Exact dimer ground states of a spin-(1, 1, 3/2) chain with one dimer and a lone spin per cell

Each cell n ∈ ℤ has spins aₙ, bₙ and cₙ of lengths 1, 1 and 3/2 (ħ = 1), in that order. With Tₙ = aₙ + bₙ,

H = D + λV, D = Σₙ 0.5 Tₙ², V = Σₙ [bₙ·Tₙ₊₁ + 2 cₙ·Tₙ₊₁].

Singlets on these dimers have energy 0. Bracket the range −λ₋ ≤ λ ≤ λ₊ in which no state is lower.

Bounds are rounded outwards (lower ones down, upper ones up), but values after ≈ are rounded to the nearest. Percentages come from the printed bounds.

If C is a spin, or a sum of spins, outside a dimer of total spin T, and has length at most ℓ, then −r T²/2 ≤ C·T ≤ ℓ T²/2, with r = 1 for ℓ = ½ and ℓ + 1 otherwise, the triplet being the worst case. H ≥ 0 as long as each dimer's term in D pays for its terms in λV.

For λ > 0, the terms of V, grouped by dimer, obey (bₙ₋₁ + cₙ₋₁)·Tₙ + cₙ₋₁·Tₙ ≥ −(7/2 + 5/2) Tₙ²/2, so λ₊ ≥ 1/6. H is also the sum of the translates of

0.5 T₂² + λ[b₁·T₂ + 2 c₁·T₂],

which on b₁…b₂ first turns negative at |λ| = 0.2165 for total spin ½, 0.1742 for 3/2 and 0.5583 for 5/2 (and no sooner for any other), so λ₊ ≥ 0.174.

Any state with ⟨λV⟩ < 0 wins once |λ| > ⟨D⟩/|⟨V⟩|. Trial states that gained little or nothing are left out. As a product state that repeats every two cells, couple c₁ with a₂ to total spin ½, pointing down, so that ⟨c₁·a₂⟩ = −5/2, ⟨cᶻ₁⟩ = −5/6 and ⟨aᶻ₂⟩ = 1/3; likewise c₂ with a₃, pointing up; point b₂ up and b₁ down. Per cell this has ⟨D⟩ = 7/3 and ⟨V⟩ = −8, so λ₊ ≤ 7/24 ≈ 0.2917. The best state of a finite run, with singlets and unpolarized lone spins elsewhere, gives λ₊ ≤ 1/5 on c₁a₂b₂ (total spin ½), 0.1929 on a₁…b₂ (½) and 0.1867 on c₁…b₃ (1). Matrix-product states of bond dimension χ give λ₊ ≤ 0.9757/5.2332 ≤ 0.1865 (χ = 4), 0.8213/4.4749 ≤ 0.1836 (χ = 8) and 0.6460/3.5452 ≤ 0.1823 (χ = 16). Sharing each term among its copies in a cluster, equally or optimally, gives these lower bounds on λ₊:

best cluster tried of each length | equal shares | optimized | short of 0.1823 by | time
b₁…b₂ | 0.1741 | 0.1741 | 4.5% | 0.04 s
b₁…c₂ | 0.1741 | 0.1741 | 4.5% | 0.04 s
c₁…b₃ | 0.168 | 0.1762 | 3.3% | 0.1 s
b₁…b₃ | 0.1741 | 0.1791 | 1.8% | 0.7 s

So 0.1791 ≤ λ₊ ≤ 0.1823. The lower bound comes from the row b₁…b₃, and the upper from the state with χ = 16, by separate certificates that are not printed.

For λ < 0, the terms of −V, grouped by dimer, obey −(bₙ₋₁ + cₙ₋₁)·Tₙ − cₙ₋₁·Tₙ ≥ −(5/2 + 3/2) Tₙ²/2, so λ₋ ≥ 1/4.

As a product state that repeats every cell, point a₁, b₁, c₁ up. Per cell this has ⟨D⟩ = 3 and ⟨V⟩ = 8, so λ₋ ≤ 3/8 ≈ 0.3750. Finite runs give λ₋ ≤ 1/3 on c₁a₂b₂ (total spin 5/2), 0.3047 on a₁…b₂ (5/2) and 0.2789 on c₁…b₃ (4). Matrix-product states give λ₋ ≤ 1.0867/3.9098 ≤ 0.278 (χ = 4), 0.7779/2.9298 ≤ 0.2656 (χ = 8), 0.6168/2.3373 ≤ 0.2639 (χ = 16) and 0.5942/2.2543 ≤ 0.2636 (χ = 32). Clusters give these lower bounds on λ₋:

best cluster tried of each length | equal shares | optimized | short of 0.2636 by | time
b₁…b₂ | 0.2499 | 0.2499 | 5.2% | 0.02 s
b₁…c₂ | 0.2499 | 0.2499 | 5.2% | 0.03 s
c₁…b₃ | 0.237 | 0.2581 | 2.1% | 0.1 s
b₁…b₃ | 0.2499 | 0.2582 | 2.0% | 1 s

So 0.2582 ≤ λ₋ ≤ 0.2636. The lower bound comes from the row b₁…b₃, and the upper from the state with χ = 32, by separate certificates that are not printed.